Ground-state phase diagram of the Ising model on the hyperkagome lattice

The infinite hyperkagome lattice has sites (1,−1,−1), (2,0,−1), (−1,1,−1), (1,0,0), (0,1,0), (−1,2,0), (−1,−1,1), (0,0,1), (2,2,1), (0,−1,2), (2,1,2), (1,2,2), repeated with periods (4,0,0), (0,4,0) and (0,0,4), with metric R² = x² + y² + z². Each site has a spin σ = ±1, and H = Σ J σᵢσⱼ, counting each pair once, with couplings labelled by symmetry class.

class | R² | example | pairs per site
1 | 2 | (1,0,0) to (0,1,0) | 2
2″ | 6 | (0,1,0) to (2,2,1) | 1
2‴ | 6 | (1,0,0) to (2,2,1) | 1

Bound the ground-state energy per site, E₀, for all real J₁, J₂″ and J₂‴.

With spatial averages C = ⟨σᵢσⱼ⟩, the energy per site is E = 2J₁C₁ + J₂″C₂″ + J₂‴C₂‴. An inequality that holds in every state of a small cluster can be averaged over all the cluster's symmetry images. That makes it a linear constraint on these moments in any configuration, periodic or not. Below, a, b, c, … are the values on a cluster's sites, in order, and brackets give the classes of their pairs.

On the triangle a (1,0,0), b (0,1,0), c (2,2,1) [ab in class 1; bc in 2″; ac in 2‴], ⟨(a−b+c)²⟩ = 3 − 2C₁ − 2C₂″ + 2C₂‴ ≥ 1, as the sum is odd, so L₁ = 1 − C₁ − C₂″ + C₂‴ ≥ 0.
On the sites of L₁, (b+c−a)² ≥ 1 gives L₂ = 1 − C₁ + C₂″ − C₂‴ ≥ 0.
On the equilateral triangle a (1,0,0), b (3,−1,1), c (2,1,2) [all pairs in class 2″], (a+b+c)² ≥ 1 gives L₃ = 1 + 3C₂″ ≥ 0.
On the sites of L₁, (a+b−c)² ≥ 1 gives L₄ = 1 + C₁ − C₂″ − C₂‴ ≥ 0.
On the sites of L₁, (a+b+c)² ≥ 1 gives L₅ = 1 + C₁ + C₂″ + C₂‴ ≥ 0.
On (1,0,0), (0,1,0), (0,0,1) [all pairs in class 1], (a+b+c)² ≥ 1 gives L₆ = 1 + 3C₁ ≥ 0.
On a (−1,2,0), b (−2,2,1), c (−2,1,2), d (0,0,1), e (0,1,0) [ab, bc, de, ea in 1; cd in 2‴], one of a = b, b = c, c ≠ d, d = e, e = a must fail. Their failure rates obey 4(1 − C₁)/2 + (1 + C₂‴)/2 ≥ 1, or L₇ = 3 − 4C₁ + C₂‴ ≥ 0.
On a (2,0,−1), b (3,1,−1), c (1,3,−1), d (1,0,0), e (0,1,0), f (−1,2,0), g (3,2,0), k (3,−1,1), l (0,0,1), m (2,2,1), o (−1,3,1), p (0,−1,2), r (2,1,2), s (1,2,2), t (0,3,2), u (1,−1,3), v (2,0,3), w (−1,1,3), add these lines, whose means follow the arrows:
  −(ad + ef + gm + lp + rv + st) − 2(ab + bg + de + dl + el + fo + mr + ms + ot + pu + rs + uv) → −30C₁
  ce + cm + dk + dr + em + kr + ls + lw + sw → 9C₂″
  −(dm + es + lr) → −3C₂‴
  ar + dv + eg + fm + lt + ps − (cd + cs + ew + kl + km + rw) → 0, in a further class 4, with R² = 10
Over 2¹⁸ states the least sum is −24, so L₈ = 8 − 10C₁ + 3C₂″ − C₂‴ ≥ 0.

These enclose a polytope with 9 vertices. As E is linear, its least value at a vertex bounds E₀ from below.

vertex | k with Lₖ = 0 | C₁ | C₂″ | C₂‴ | E
I | 1, 2, 4, 7, 8 | 1 | 1 | 1 | 2J₁ + J₂″ + J₂‴
II | 1, 3, 5 | 1/3 | −1/3 | −1 | (2J₁ − J₂″ − 3J₂‴)/3
III | 1, 4, 6 | −1/3 | 1 | −1/3 | (3J₂″ − 2J₁ − J₂‴)/3
IV | 1, 5, 6 | −1/3 | 1/3 | −1 | (J₂″ − 2J₁ − 3J₂‴)/3
V | 2, 3, 4, 6 | −1/3 | −1/3 | 1 | (3J₂‴ − 2J₁ − J₂″)/3
VI | 3, 5, 6 | −1/3 | −1/3 | −1/3 | (−2J₁ − J₂″ − J₂‴)/3
VII | 1, 3, 7 | 5/9 | −1/3 | −7/9 | (10J₁ − 3J₂″ − 7J₂‴)/9
VIII | 3, 7, 8 | 5/7 | −1/3 | −1/7 | (30J₁ − 7J₂″ − 3J₂‴)/21
IX | 2, 3, 8 | 19/27 | −1/3 | −1/27 | (38J₁ − 9J₂″ − J₂‴)/27

Periodic structures realize these:
I: σ = +1 everywhere.
II: σ = −1 only at (1,0,0), (0,1,0), (3,2,0), (0,0,1), (2,0,3), (3,1,3), with periods (4,0,0), (0,4,0), (0,0,4) (12-site cell).
III: σ = −1 only where 2x + z ≡ 2, 3 mod 4 (12-site cell).
IV: σ = −1 only at (1,0,0), (3,2,0), (2,1,2), (1,2,2), (0,3,2), (2,0,3), with periods (4,0,0), (0,4,0), (0,0,4) (12-site cell).
V: σ = −1 only at (3,2,0), (0,0,1), (3,3,1), (2,1,2), (2,0,3), (1,3,3), with periods (4,0,0), (0,4,0), (0,0,4) (12-site cell).
VI: σ = −1 only where y ≡ 1 mod 2 (12-site cell).
VII: σ = −1 only at (2,2,−3), (2,1,−2), (1,2,−2), (2,0,−1), (3,1,−1), (1,3,−1), (1,0,0), (0,1,0), (0,0,1), (3,1,3), (0,1,4), (3,2,4), (0,0,5), (2,2,5), (3,3,5), (1,2,6), (0,3,6), (1,3,7), with periods (4,0,0), (0,4,0), (0,0,12) (36-site cell).

No structure was found for VIII or IX, so the bounds do not meet everywhere. At J₁ = −1, J₂″ = 2, J₂‴ = −1, for example, IX and I give −55/27 ≤ E₀ ≤ −1, a gap of 26% of the range of the realized vertices' energies, −1 to 3. A structure found away from the vertices narrows this gap. A realized vertex is a ground state wherever no adjacent vertex (in brackets) is lower:
I: 2J₁ + J₂‴ ≤ 0 (III), 2J₁ + J₂″ ≤ 0 (V), 2J₁ + 3J₂″ + 4J₂‴ ≤ 0 (VII), 3J₁ + 7J₂″ + 6J₂‴ ≤ 0 (VIII), 4J₁ + 9J₂″ + 7J₂‴ ≤ 0 (IX).
II: J₂″ ≥ 2J₁ (IV), J₂‴ ≥ 2J₁ (VI), 2J₁ + J₂‴ ≥ 0 (VII).
III: 2J₁ + J₂‴ ≥ 0 (I), J₂″ + J₂‴ ≤ 0 (IV), J₂‴ ≥ J₂″ (V).
IV: 2J₁ ≥ J₂″ (II), J₂″ + J₂‴ ≥ 0 (III), J₂‴ ≥ J₂″ (VI).
V: 2J₁ + J₂″ ≥ 0 (I), J₂″ ≥ J₂‴ (III), J₂‴ ≤ 0 (VI), 2J₁ ≥ J₂‴ (IX).
VI: 2J₁ ≥ J₂‴ (II), J₂″ ≥ J₂‴ (IV), J₂‴ ≥ 0 (V).
VII: 2J₁ + 3J₂″ + 4J₂‴ ≥ 0 (I), 2J₁ + J₂‴ ≤ 0 (II), J₁ + 2J₂‴ ≥ 0 (VIII).

The last table starts from the box in which each moment has its own range, and admits the Lₖ by cluster size. It counts the region's vertices and those that a structure realizes. The searches whose results were kept took 0.6 s.

inequalities | vertices | realized | relative volume
none | 8 | 1 | 5.60
up to 3 sites | 7 | 6 | 1.04
up to 5 sites | 8 | 7 | 1.0004
up to 18 sites | 9 | 7 | 1.0000